Heat-bath dynamics of the Blume–Emery–Griffiths chain

Each site of an infinite chain has a spin +, 0 or −. A configuration's weight has a factor 1/2 for each bond +− or −+ and 2 for each spin 0. At rate 1 each site is redrawn given all the others. Bound the generator's gap Δ in equilibrium.

All bounds are rounded outwards (lower ones down, upper ones up). The percentage width comes from the printed bounds, as does the percentage after “at least”, which is rounded down.

Minus the generator is H = Σhᵢ, with projectors hᵢ = 1 − (conditional average over site i). In each context, with a dot for that site, the odds of +:0:− are
4:8:1 in +·+
2:4:1 in +·0 0·+
1:4:1 in +·− −·+
1:2:1 in 0·0
1:4:2 in 0·− −·0
1:8:4 in −·−

Path coupling gives Δ ≥ κ if a one-site difference between two copies always heals faster, by κ, than it spreads. The difference heals at rate 1, and spreads at the total variation by which it shifts a neighbour's law. When the site beyond is +, 0, −, that is:
difference | either side | worst total
+/0 | 6/91, 3/28, 5/42 | 5/21
+/− | 11/78, 1/7, 11/78 | 2/7
0/− | 5/42, 3/28, 6/91 | 5/21
So κ = 1 − 2/7 = 5/7.

H² is H plus anticommutators, and only nearby ones can be negative. They obey {hᵢ,hⱼ} ≥ −c(hᵢ + hⱼ), with c the largest canonical correlation below 1 between the two sites, given the rest. The leading cases, one for each nonzero value:
context | joint weights | c²
+··+ | [[4,8,1], [8,16,4], [1,4,1]] | 298116x² − 4993x + 16 = 0, x = 0.0124
+··0 | [[4,8,2], [8,16,8], [1,4,2]] | 13377x² − 287x + 1 = 0, x = 0.0171
+··− | [[4,16,4], [8,32,16], [1,8,4]] | 298116x² − 5833x + 16 = 0, x = 0.0163
0··0 | [[2,4,1], [4,8,4], [1,4,2]] | (196x − 1)(49x − 1) = 0, x = 1/49
So c ≤ 1/7: H² ≥ (1 − 2c)H gives Δ ≥ 5/7.

The transfer matrix on +, 0, − is [[2,4,1], [2,4,2], [1,4,2]]/2. From (2x − 1)(2x² − 7x − 2) = 0 its top eigenvalue is (7 + √65)/4, with left vector (1, 2.266, 1) and right (1, 1.133, 1). Unrounded, these give P(++) = 0.0582, P(+0) = 0.132, P(+−) = 0.0291, P(0+) = 0.132, P(00) = 0.299, P(0−) = 0.132, P(−+) = 0.0291, P(−0) = 0.132, P(−−) = 0.0582, which add up to 1 before rounding.

Upper bounds. A test function Σₓe^(ikx)uₓ gives Δ ≤ f/S, its Dirichlet form over its variance, per site. Below, [w] is 1 where the string w occurs and 0 elsewhere. For u = spin at k = 0, f sums probability × rate × |change|² over one direction of each move that contributes: +(0→+)+ 0.03089 × 4/13 × 1; +(0→+)0 0.06998 × 2/7 × 1; +(0→+)− 0.03089 × 1/6 × 1; +(−→+)+ 0.003861 × 4/13 × 4; +(−→+)0 0.01749 × 2/7 × 4; +(−→+)− 0.007722 × 1/6 × 4; +(−→0)+ 0.003861 × 8/13 × 1; +(−→0)0 0.01749 × 4/7 × 1; +(−→0)− 0.007722 × 2/3 × 1; 0(0→+)+ 0.06998 × 2/7 × 1; 0(0→+)0 0.1585 × 1/4 × 1; 0(0→+)− 0.06998 × 1/7 × 1; 0(−→+)+ 0.01749 × 2/7 × 4; 0(−→+)0 0.07927 × 1/4 × 4; 0(−→+)− 0.03499 × 1/7 × 4; 0(−→0)+ 0.01749 × 4/7 × 1; 0(−→0)0 0.07927 × 1/2 × 1; 0(−→0)− 0.03499 × 4/7 × 1; −(0→+)+ 0.03089 × 1/6 × 1; −(0→+)0 0.06998 × 1/7 × 1; −(0→+)− 0.03089 × 1/13 × 1; −(−→+)+ 0.007722 × 1/6 × 4; −(−→+)0 0.03499 × 1/7 × 4; −(−→+)− 0.01544 × 1/13 × 4; −(−→0)+ 0.007722 × 2/3 × 1; −(−→0)0 0.03499 × 4/7 × 1; −(−→0)− 0.01544 × 8/13 × 1. S is the Fourier sum of the covariances at all distances, and both come from unrounded values. The best few distinct bounds from each length of string, with k the best multiple of π/2 or π/3 for each u:
u | mean | covariance at distance 0, 1, … | k | S | f | Δ ≤
spin | 0 | 0.438, 0.0582, 0.00772 | 0 | 0.5721 | 0.4226 | 0.739
[+] | 0.219 | 0.171, 0.0102, 0.00224 | 0 | 0.1965 | 0.1666 | 0.848
[0] | 0.562 | 0.246, −0.0174, 0.00122 | π | 0.284 | 0.244 | 0.860
[+] − [0] | −0.343 | 0.663, −0.0245, 0.00469 | π | 0.722 | 0.654 | 0.906
[+0] | 0.132 | 0.114, −0.0174, 0.00122 | π | 0.152 | 0.192 | 1.27
[00] | 0.299 | 0.209, 0.0694, −0.00490 | π/3 | 0.283 | 0.358 | 1.27
[0+0] | 0.0793 | 0.0730, −0.00628, 0.00490 | π | 0.0961 | 0.131 | 1.37
[000] | 0.159 | 0.133, 0.0591, 0.0196 | 0 | 0.288 | 0.440 | 1.53
Optimizing u on 2, 3, 4, 5 sites (6, 18, 54, 162 parameters, 0.2 s) gives Δ ≤ 0.73875, 0.73852, 0.73852, 0.73852 at k = 0.

Lower bounds. Let εₘ be the least nonzero level of m consecutive terms with the worst fixed boundary. Terms more than 1 apart commute, so their products are ≥ 0, and ‖h‖ ≤ 1. Squaring the block and adding its translates, as Knabe did, then gives Δ ≥ (mεₘ − 1)/(m − 1). A semidefinite program also finds a γ for which H² − γH splits into positive m-term pieces and positive distant products, so Δ ≥ γ.
m | largest matrix | εₘ ≥ | that boundary | Knabe | unknowns in the program | γ | seconds
2 | 9 | 6/7 | 0…0 | 5/7 | 27 | 0.7318 | 0.05
3 | 27 | 0.8072 | 0…0 | 0.7108 | 324 | 0.73828 | 0.2
4 | 81 | 0.7836 | 0…0 | 0.711 | – | not run | 0.04
5 | 243 | 0.7704 | 0…0 | 0.713 | – | not run | 0.4

So 0.73828 ≤ Δ ≤ 0.73852, a width of 0.032% of the upper bound. The level ε₅ exceeds Δ by at least 4.3%.